A one-dimensional mixture of three Bose gases with contact repulsion

Spinless particles fill an infinite line, with ħ = 1, total density 1 and pair potentials λc δ(x − x′). We bound the ground-state energy per particle, E, at λ = 0.05, 0.2, 0.5 and 5.

Species | Density | Mass | c with A | c with B | c with C
A (boson) | 0.6 | 1 | 8 | 4 | 0
B (boson) | 0.2 | 2 | 4 | 5 | 3
C (boson) | 0.2 | 1.25 | 0 | 3 | 4

Bounds on E and e(γ) are rounded outwards (lower ones down, upper ones up). Gaps come from the printed numbers.

A Lieb–Liniger gas of density n, inverse mass μ and coupling g has the energy density μn³e(γ)/2, with γ = g/(μn). Here e rises from γ at weak coupling to π²/3, and is enclosed from its integral equation, at the unrounded γ. The lowest state of any symmetry is bosonic, so this is a lower bound for any set of species that share μ and g. Split H into such pieces, where the μ's of those that hold a species add to at most its 1/mass, and the g's of those that hold a pair to at most its λc. The pieces' energies add to a lower bound.

λ | Piece | n | μ | g | γ | e(γ) ≥ | Energy
0.05 | AB | 0.8 | 0.43 | 0.2 | 0.581 | 0.4148 | 0.04566
0.05 | BC | 0.4 | 0.065 | 0.05 | 1.92 | 1.023 | 0.00213
0.05 | A | 0.6 | 0.57 | 0.2 | 0.585 | 0.4168 | 0.02566
0.05 | C | 0.2 | 0.735 | 0.15 | 1.02 | 0.6490 | 0.00191
So E ≥ 0.0753. Unused coupling: BC 0.1.
0.2 | AB | 0.8 | 0.46 | 0.8 | 2.17 | 1.109 | 0.13060
0.2 | BC | 0.4 | 0.0392 | 0.189 | 12.1 | 2.437 | 0.00306
0.2 | A | 0.6 | 0.54 | 0.8 | 2.47 | 1.202 | 0.07010
0.2 | B | 0.2 | 0.0008 | 0.011 | 68.8 | 3.106 | 0.00001
0.2 | C | 0.2 | 0.7608 | 0.611 | 4.02 | 1.587 | 0.00483
So E ≥ 0.2086. Unused coupling: BC 0.411.
0.5 | AB | 0.8 | 0.5 | 2 | 5.00 | 1.768 | 0.2263
0.5 | A | 0.6 | 0.5 | 2 | 6.67 | 2.003 | 0.1082
0.5 | C | 0.2 | 0.8 | 2 | 12.5 | 2.461 | 0.0079
So E ≥ 0.342. Unused coupling: BB 0.5, BC 1.5.
5 | AB | 0.8 | 0.5 | 20 | 50.0 | 3.042 | 0.3894
5 | A | 0.6 | 0.5 | 20 | 66.7 | 3.101 | 0.1675
5 | C | 0.2 | 0.8 | 20 | 125 | 3.187 | 0.0102
So E ≥ 0.567. Unused coupling: BB 5, BC 15.

From above, a group of species shares one Lieb–Liniger wavefunction, with μ averaged over its particles and g over its pairs. Groups that overlap are independent, and add the mean field λc n n′ for each two of their species. Separate domains divide the line; n is then the density inside one, and its energy is weighted by its share.

λ | Group | Domain (share) | n | μ | g | γ | e(γ) ≤ | Energy
0.05 | AB | 1 (1) | 0.8 | 0.875 | 0.315625 | 0.451 | 0.3355 | 0.07515
0.05 | C | 1 (1) | 0.2 | 0.8 | 0.2 | 1.25 | 0.7559 | 0.00242
Mean field adds 0.00600, so E ≤ 0.0836.
0.2 | A | 1 (0.79) | 60/79 | 1 | 1.6 | 2.11 | 1.087 | 0.18810
0.2 | C | 1 (0.79) | 20/79 | 0.8 | 0.8 | 3.95 | 1.575 | 0.00808
0.2 | B | 2 (0.21) | 20/21 | 0.5 | 1 | 2.10 | 1.085 | 0.04921
So E ≤ 0.2454.
0.5 | A | 1 (0.79) | 60/79 | 1 | 4 | 5.27 | 1.812 | 0.3136
0.5 | C | 1 (0.79) | 20/79 | 0.8 | 2 | 9.88 | 2.302 | 0.0118
0.5 | B | 2 (0.21) | 20/21 | 0.5 | 2.5 | 5.25 | 1.810 | 0.0821
So E ≤ 0.408.
5 | A | 1 (0.79) | 60/79 | 1 | 40 | 52.7 | 3.054 | 0.5285
5 | C | 1 (0.79) | 20/79 | 0.8 | 20 | 98.8 | 3.161 | 0.0162
5 | B | 2 (0.21) | 20/21 | 0.5 | 25 | 52.5 | 3.054 | 0.1385
So E ≤ 0.684.

Method | λ = 0.05 | λ = 0.2 | λ = 0.5 | λ = 5
E ≥, pieces of one species (0.03 s per λ) | 0.0549 | 0.1464 | 0.229 | 0.351
E ≥, pieces of up to two species (0.04 s) | 0.0753 | 0.2086 | 0.342 | 0.567
E ≥, pieces of up to three species (0.04 s) | 0.0753 | 0.2086 | 0.342 | 0.567
E ≤, all independent | 0.0850 | 0.2665 | 0.530 | 3.352
E ≤, one group | 0.0890 | 0.2817 | 0.532 | 1.220
E ≤, all apart | 0.1228 | 0.3665 | 0.647 | 1.248
E ≤, best grouping | 0.0836 | 0.2454 | 0.408 | 0.684
best gap/upper bound | 9.9% | 15% | 16% | 17%